Sums of squares for the gap of a qutrit chain with a matrix-product ground state

On an infinite chain with the states |0⟩, |1⟩, |2⟩, Ω has amplitudes ⋯A(s₁)A(s₂)⋯, where
A(0) = [[1,−1], [0,−1]]
A(1) = [[1,1], [1,−1]]
A(2) = [[1,0], [0,1]]
In H = Σhᵢ, each h projects 2 adjacent sites on the kernel of their density matrix in Ω. Bound the bulk gap Δ.

All bounds are rounded outwards (lower ones down, upper ones up). The percentage width comes from the printed bounds, as does the percentage after “at least”, which is rounded down.

The entries of A(s₁)A(s₂) give the 2-site states that occur in Ω:
(1,1): |00⟩ + |02⟩ + |10⟩ + 2|11⟩ + |12⟩ + |20⟩ + |21⟩ + |22⟩
(1,2): 2|01⟩ − |02⟩ − 2|10⟩ + |12⟩ − |20⟩ + |21⟩
(2,1): −|01⟩ + |10⟩ + |12⟩ + |21⟩
(2,2): |00⟩ + |01⟩ − |02⟩ + 2|11⟩ − |12⟩ − |20⟩ − |21⟩ + |22⟩
They span 4 of 9 dimensions. Products of length 2 span all 2×2 matrices and 3 sites have exactly 4 zero-energy states. So on any longer stretch those differ only by their end indices, and Ω is the infinite chain's only one. The range of h, split into the parts P that it does not mix, is the orthogonal complement, spanned by these orthogonal vectors (squared norms in brackets):
P₁: φ₁ = |00⟩ − |22⟩ (2); φ₂ = |00⟩ − |11⟩ + |22⟩ (3); φ₃ = |00⟩ − 6|01⟩ − 6|10⟩ + 2|11⟩ + |22⟩ (78)
P₂: φ₄ = |02⟩ − |20⟩ (2)
P₃: φ₅ = |12⟩ − |21⟩ (2)

The transfer map E(X) = ΣA(s)XA(s)ᵀ is [[3,0,0,2], [1,−1,1,0], [1,1,−1,0], [1,−1,−1,3]] on X₁₁,X₁₂,X₂₁,X₂₂. From (x + 2)(x − 4)(x² − 2x − 1) = 0 its top eigenvalue is λ = 4, with left eigenvector L = [[2,−1], [−1,4]] and right R = [[4,1], [1,2]]. The next in modulus is 2.414, so the correlation length is 1.98.

Upper bound. Superpose, with phases zˣ = e^(ikx), the states in which site x has B in place of A, where B(0) = 2e₁₁ − e₂₁, B(1) = 4e₁₁ + 2e₂₁, B(2) = 3e₁₁ + e₁₂ + e₂₁ in matrix units eᵢⱼ. A term of H feels only the copies with B under it, and each φ contributes:
φ | N = ⟨φ|BA + zAB⟩ | tr(N†LNR)/‖φ‖²
φ₁ | −e₁₁ + (−3−z)e₁₂ − 2e₂₁ + e₂₂ | 51 + 14 cos k
φ₂ | e₁₁ + (−5+z)e₁₂ − 2e₂₁ − e₂₂ | 158/3 − (28/3) cos k
φ₃ | −23e₁₁ + (19+z)e₁₂ − 2e₂₁ + 23e₂₂ | 3439/39 − (14/39) cos k
φ₄ | −e₁₁ + (4+z)e₁₂ − 2e₂₁ + e₂₂ | 51 + 14 cos k
φ₅ | (−2+z)e₁₂ + e₂₁ + (−1+z)e₂₂ | 18 − 7 cos k
The sum 3391/13 + (147/13) cos k, over λ²tr(LR) = 224, is the energy per site: 1769/1456 at k = 0. Less their component 3/2 along Ω, copies 0,1,2,3 sites apart overlap by 18/7, 171/112, 849/896, 503/896, and the Fourier sum of all overlaps is the squared norm per site, 871/84. So Δ ≤ 0.118. The single mode Σₓe^(ikx)(Oₓ − ⟨O⟩)Ω with O = |1⟩⟨2| and k = 0 gives 49/156. Optimizing B on 1, 2, 3, 4, 5 sites (8, 24, 72, 216, 648 parameters, 2 s) gives Δ ≤ 0.1133, 0.1121, 0.1119, 0.1119, 0.1119 at k = 0.

A short certificate, checked exactly, is M = 0.5{h₁,h₂} + 0.5{h₂,h₃} + {h₁,h₃} + ΣᵢΣ_P aᵢ(P) Pᵢ ≥ 0, where h = ΣP:
P | a₁, a₂, a₃ | 1 − Σa
P₁ | 0.2, 0.5, 0.24 | 0.06
P₂ | 0.25, 0.4, 0.29 | 0.06
P₃ | 0.2, 0.45, 0.29 | 0.06
The anticommutators have total weight 1 at each distance up to 2, as in H², and farther terms commute and have products ≥ 0. So the translates of M add up to at most H² − 0.06H, and Δ ≥ 0.06.

Lower bounds. Let εₘ be the least nonzero level of m consecutive terms with open ends. Terms more than 1 apart commute, so their products are ≥ 0, and ‖h‖ ≤ 1. Squaring the block and adding its translates, as Knabe did, then gives Δ ≥ (mεₘ − 1)/(m − 1). Gosset and Mozgunov's weights j(m + 1 − j) on the terms give (35/32)(ε₅ − 1/7) at m = 5. More flexibly, a semidefinite program makes Σᵢⱼhᵢhⱼ/(m − |i − j|) − γΣhᵢ/m + Y⊗1 − 1⊗Y ≥ 0 on the block, where Y acts on the excited states of m − 1 terms, within each class of strings that they connect. Over all translates Y cancels and only distant products are missing, so H² ≥ γH and Δ ≥ γ.
m | largest matrix | εₘ ≥ | Knabe | Gosset–Mozgunov | unknowns in Y | γ | seconds
2 | 14 | 1/2 | none | none | 8 | none | 0.01
3 | 41 | 0.3366 | 0.0049 | 0.0508 | 144 | 0.0812 | 0.06
4 | 122 | 0.2621 | 0.0161 | 0.0739 | 1521 | 0.1047 | 2
5 | 365 | 0.2202 | 0.0252 | 0.0845 | – | not run | 0.2

What mattered at m = 4. Each version of that inequality is limited by a worst block state (uncertified), whose products at distance 0, 1, … add up to about the best γ, in units of its energy. With Y = 0 it has 14, 36, 36, 14% of its energy on successive terms, whereas Y forces equal shares.
version | % of its energy in the leading parts of h | products by distance | γ
Y = 0 | P₁: 58, P₂: 33, P₃: 9 | 1.0000, −0.9876, 0.0070, 0.0003 | 0.0196
no products beyond distance 1 | P₁: 81, P₂: 12, P₃: 7 | 1.0000, −0.9255 | 0.0744
full | P₁: 74, P₂: 22, P₃: 4 | 1.000, −0.900, 0.005, 0.0004 | 0.1047
The best trial state puts 76, 20, 4% of its energy in P₁, P₂, P₃.

So 0.1047 ≤ Δ ≤ 0.1119, a width of 6.4% of the upper bound. The level ε₅ exceeds Δ by at least 96%. A ring of 9 sites has gap 0.1119 (uncertified).